Partition function of an Ising ferromagnet on a small-world ring

Spins σ = ±1 on sites a to o have H = −ΣJσσ′ over 25 bonds.
J = 1: ao, bc, bd, be, bn, cd, cm, de, ef, fg, fn, gh, jk, kl, mn
J = 2: ab, dj, eg, el, hi, ij
J = 3: cl, kn, lm, no
Bound ln Z at kT = 3.

Bounds are rounded outwards (lower ones down, upper ones up), and the gaps between them come from the printed numbers.

As a trial state, keep only the tree ab, bc, cd, cl, dj, ef, eg, el, hi, ij, kl, kn, lm, no. Correlations multiply along it, with t₁ = tanh(1/3) = 0.3215, t₂ = tanh(2/3) = 0.5828 and t₃ = tanh(1) = 0.7616, so the other bonds' J⟨σσ⟩ are: ao via bclkn, t₁²t₂t₃³; bd via c, t₁²; be via cl, t₁t₂t₃; bn via clk, t₁²t₃²; cm via l, t₃²; de via cl, t₁t₂t₃; fg via e, t₁t₂; fn via elk, t₁²t₂t₃; gh via elcdji, t₁t₂⁵t₃; jk via dcl, t₁²t₂t₃; mn via lk, t₁t₃². Gibbs–Bogoliubov adds (t₁² + t₁t₂ + t₃² + 2t₁t₂t₃ + t₁t₃² + 2t₁²t₂t₃ + t₁²t₃² + t₁²t₂t₃³ + t₁t₂⁵t₃)/T to 15 ln 2 + 6 ln cosh(2/3) + 4 ln cosh(1/3) + 4 ln cosh(1), so ln Z ≥ 14.107. Retuning the tree's correlations gives 14.777, with kl moving most, to 0.90.

If a random tree contains each bond with probability ρ, then H is the mean of tree models with couplings J/ρ, and convexity bounds ln Z from above. With the two trees
ab, bc, cl, de, dj, ef, el, fg, hi, ij, kl, lm, mn, no
ao, bd, be, bn, cd, cm, eg, fn, gh, ij, jk, kn, lm, no
equally likely, ln Z ≤ 15 ln 2 + (5/2) ln cosh(4/3) + (17/2) ln cosh(2/3) + ln cosh(2) + 2 ln cosh(1) ≤ 16.122. Weighting all spanning trees by Π|J| makes ρ = |J| times the effective resistance: it runs from about 0.33 on cm to about 0.85 on no. The unrounded values give 15.941.

Any n sites can hold Σρ ≤ n − 1, and within that limit the best ρ evens out |J|/ρ. Taking the densest part each time, and then contracting it, gives cl, cm, lm, with Σ|J| = 7 for two tree bonds; then kn, no, with Σ|J| = 6 for two tree bonds; then ab, ao, bc, bd, be, bn, cd, de, dj, el, jk, kl, mn, with Σ|J| = 16 for six tree bonds; then the rest, with Σ|J| = 10 for four tree bonds. So ln Z ≤ 15 ln 2 + 2 ln cosh(7/6) + 2 ln cosh(1) + 6 ln cosh(8/9) + 4 ln cosh(5/6) ≤ 15.762, whatever the signs.

Splitting Z by the relative signs of some spins merges them into one, which feels the sum of their fields. Each line bounds one branch's ln Z with its own best ρ, after any constant ΣJσσ′/T among the merged spins.
c = e: field 2b + 2d + f + 2g + 5l + m; 14 ln 2 + ln cosh(5/3) + ln cosh(4/3) + 2 ln cosh(1) + 5 ln cosh(14/15) + 4 ln cosh(5/6) ≤ 15.4602
c = −e: field −f − 2g + l + m; 14 ln 2 + 3 ln cosh(1) + 4 ln cosh(3/4) + 6 ln cosh(13/18) ≤ 13.4837
c = e = n: field 3b + 2d + 2f + 2g + 3k + 5l + 2m + 3o; 13 ln 2 + 2 ln cosh(5/3) + ln cosh(4/3) + 5 ln cosh(1) + 4 ln cosh(5/6) ≤ 15.1571
c = e = −n: field b + 2d + 2g − 3k + 5l − 3o; 13 ln 2 + ln cosh(5/3) + ln cosh(4/3) + 2 ln cosh(1) + 4 ln cosh(5/6) + 3 ln cosh(7/9) + ln cosh(1/3) ≤ 13.7302
c = −e = n: field b − 2g + 3k + l + 2m + 3o; 13 ln 2 + 3 ln cosh(10/9) + ln cosh(1) + 7 ln cosh(5/7) + ln cosh(1/3) ≤ 12.7136
c = −e = −n: field −b − 2f − 2g − 3k + l − 3o; 13 ln 2 + 3 ln cosh(1) + 2 ln cosh(5/6) + 6 ln cosh(13/18) + ln cosh(2/3) ≤ 12.5913
The table sums Z over these branches and those of further splits, giving each its own retuned tree for the lower bound. The spins are picked greedily for the upper bound, in an untimed search. Gaps are relative to ln Z − 15 ln 2, which by enumeration is 4.645.
spins merged | ln Z ≥ | ln Z ≤ | gap | time
ce | 14.847 | 15.590 | 16% | 0.1 s
cen | 14.930 | 15.497 | 12% | 0.2 s
cenl | 14.936 | 15.392 | 9.8% | 0.4 s
cenla | 14.956 | 15.301 | 7.4% | 0.6 s
cenlaj | 14.992 | 15.237 | 5.3% | 1 s
cenlajh | 15.025 | 15.107 | 1.8% | 1 s
cenlajhf | 15.037 | 15.074 | 0.80% | 2 s

Of four rings of 3 bonds, none is frustrated; of seven rings of 4 bonds, none is frustrated. Enumeration gives the levels −39 (×2), −33 (×8), −31 (×8), −29 (×22), … and ln Z = 15.042. Bethe's choice ρ = 1 gives 14.196, which the bounds already show to be too low. At other temperatures, without branching, ln Z is bounded as follows.
T | tree ≥ | exact | reweighted ≤
12 | 10.62 | 10.66 | 10.78
6 | 11.34 | 11.50 | 11.88
3/2 | 26.78 | 26.80 | 27.06
3/4 | 52.69 | 52.69 | 52.71